Sums of squares for the gap of a 5-state chain with a matrix-product ground state

On an infinite chain with the states |0⟩, |1⟩, |2⟩, |3⟩, |4⟩, Ω has amplitudes ⋯A(s₁)A(s₂)⋯, where
A(0) = [[0,0,0], [0,1,1], [0,−2,−1]]
A(1) = [[0,1,0], [0,0,0], [0,0,0]]
A(2) = [[0,0,1], [−1,0,0], [2,0,0]]
A(3) = [[0,1,1], [1,0,0], [0,0,0]]
A(4) = [[1,0,0], [0,0,1], [0,−1,0]]
In H = Σhᵢ, each h projects 2 adjacent sites on the kernel of their density matrix in Ω. Bound the bulk gap Δ.

All bounds are rounded outwards (lower ones down, upper ones up). The percentage after “at least” comes from the printed bounds, and is rounded down.

The entries of A(s₁)A(s₂) give the 2-site states that occur in Ω:
(1,1): −|12⟩ + |13⟩ + 2|22⟩ + |32⟩ + |33⟩ + |44⟩
(1,2): |10⟩ − 2|20⟩ − |24⟩ − |30⟩ − |34⟩ + |41⟩ + |43⟩
(1,3): |10⟩ + |14⟩ − |20⟩ + |34⟩ + |42⟩ + |43⟩
(2,1): |02⟩ + |03⟩ − |24⟩ + |34⟩ + 2|42⟩
(2,2): −|00⟩ − |04⟩ − |21⟩ − |23⟩ + |31⟩ + |33⟩ − 2|40⟩ − |44⟩
(2,3): |04⟩ − |22⟩ − |23⟩ + |32⟩ + |33⟩ − |40⟩
(3,1): −2|03⟩ + 2|24⟩ + |42⟩ − |43⟩
(3,2): |04⟩ + 2|21⟩ + 2|23⟩ − |40⟩
(3,3): −|00⟩ − 2|04⟩ + 2|22⟩ + 2|23⟩ − |40⟩ − |44⟩
They span 9 of 25 dimensions. Products of length 2 span all 3×3 matrices and 3 sites have exactly 9 zero-energy states. So on any longer stretch those differ only by their end indices, and Ω is the infinite chain's only one. The range of h, split into the parts P that it does not mix, is the orthogonal complement, spanned by these vectors:
P₁: |01⟩
P₂: |11⟩
P₃: |12⟩ + |13⟩; |00⟩ − |12⟩ − |44⟩; |31⟩ + |32⟩ − |33⟩; |12⟩ − |13⟩ + |21⟩ + |22⟩ − |23⟩; |00⟩ + |04⟩ − |13⟩ − |21⟩ + |22⟩ − |33⟩ − |40⟩; |04⟩ − |21⟩ + |23⟩ + |31⟩ + |33⟩ + |40⟩ − |44⟩; 2|00⟩ − |04⟩ − |13⟩ − |40⟩ + |44⟩
P₄: |30⟩ + |41⟩; |03⟩ + |24⟩ − |30⟩; |10⟩ − |14⟩ + |30⟩; |10⟩ + |20⟩ − |30⟩; |02⟩ + |14⟩ + |30⟩ − |34⟩; |02⟩ − |20⟩ + |34⟩ − |42⟩ − |43⟩; |02⟩ − |03⟩ − |14⟩ + |20⟩ + 2|43⟩

The transfer map E(X) = ΣA(s)XA(s)ᵀ is [[1,2,1,1,2], [2,1,1,1,2], [−2,−2,−1,−3,−1], [−2,−2,−3,−1,−1], [4,5,2,2,1]] on X₁₁,X₂₂,X₂₃,X₃₂,X₃₃ and [[0,1,1,0], [−1,0,0,2], [1,0,0,1], [0,2,−1,0]] on X₁₂,X₁₃,X₂₁,X₃₁. From (x + 3)(x + 2)(x + 1)(x − 2)(x − 5)(x² + 3x + 3)(x² − 3x + 3) = 0 its top eigenvalue is λ = 5, with left eigenvector L = [[7,0,0], [0,8,3], [0,3,6]] and right R = [[8,0,0], [0,8,−5], [0,−5,13]]. The next in modulus is −3, so the correlation length is 1.96.

One site has density matrix [[154,0,0,0,112], [0,56,−35,21,0], [0,−35,251,40,0], [0,21,40,141,0], [112,0,0,0,238]]/840. A single mode Σₓe^(ikx)(Oₓ − ⟨O⟩)Ω is orthogonal to Ω, so Δ is at most its energy f/S, where f and S are the Fourier sums over all x of ⟨O₀†HOₓ⟩ and of the connected Cₓ = ⟨O₀†Oₓ⟩. Cₓ and S come from unrounded values. The 9 best distinct bounds from the |s⟩⟨t|, with k the best multiple of π/2 or π/3 for each O:
O | ⟨O⟩ | C₀, C₁, C₂ | f | k | S | Δ ≤
|0⟩⟨0| | 11/60 | 539/3600, −1/144, 59/3600 | 0.15729 + 0.018268 cos k | π | 313/1200 | 0.533
|2⟩⟨0| | 0 | 11/60, 0, −47/10500 | 0.119 + 0.0179 cos k | 2π/3 | 0.195 | 0.565
|2⟩⟨1| | −1/24 | 187/2880, −1/576, 23/14400 | 0.05548 + 0.0009972 cos k | π | 37/480 | 0.707
|2⟩⟨2| | 251/840 | 0.210, 0.0260, −0.0112 | 0.1713 + 0.05182 cos k | 2π/3 | 0.2059 | 0.707
|2⟩⟨3| | 1/21 | 0.166, −67/11025, −0.0110 | 0.1261 + 0.0008341 cos k | 2π/3 | 0.1854 | 0.678
|2⟩⟨4| | 0 | 17/60, 1/56, −41/5250 | 0.248 + 0.0352 cos k | 2π/3 | 0.277 | 0.832
|3⟩⟨2| | 1/21 | 0.297, −67/11025, −0.0110 | 0.2735 − 0.01661 cos k | π/2 | 0.3150 | 0.869
|4⟩⟨1| | 0 | 1/15, −1/120, −1/375 | 0.06067 − 0.01349 cos k | π/2 | 251/3545 | 0.857
|4⟩⟨4| | 17/60 | 731/3600, −29/720, 83/3600 | 0.2155 − 0.03323 cos k | π | 159/400 | 0.626
Optimizing a plane wave of one tensor B that replaces the A's on 1, 2, 3 sites (36, 180, 900 parameters, 5 s) gives Δ ≤ 0.0579, 0.0432, 0.0417 at k = π.

Lower bounds. Let εₘ be the least nonzero level of m consecutive terms with open ends. Terms more than 1 apart commute, so their products are ≥ 0, and ‖h‖ ≤ 1. Squaring the block and adding its translates, as Knabe did, then gives Δ ≥ (mεₘ − 1)/(m − 1), which no length below makes positive. More flexibly, a semidefinite program makes Σᵢⱼhᵢhⱼ/(m − |i − j|) − γΣhᵢ/m + Y⊗1 − 1⊗Y ≥ 0 on the block, where Y acts on the excited states of m − 1 terms, within each class of strings that they connect. Over all translates Y cancels and only distant products are missing, so H² ≥ γH and Δ ≥ γ.
m | largest matrix | εₘ ≥ | unknowns in Y | γ | seconds
2 | 62 | 0.0789 | 58 | fails (≈ −0.64) | 0.1
3 | 312 | 0.0738 | 3309 | fails (≈ −0.035) | 13

So Δ ≤ 0.0417, and none of these lower bounds is positive. The level ε₃ exceeds Δ by at least 76%. A ring of 6 sites has gap 0.0418 (uncertified), but these bounds are for the infinite chain.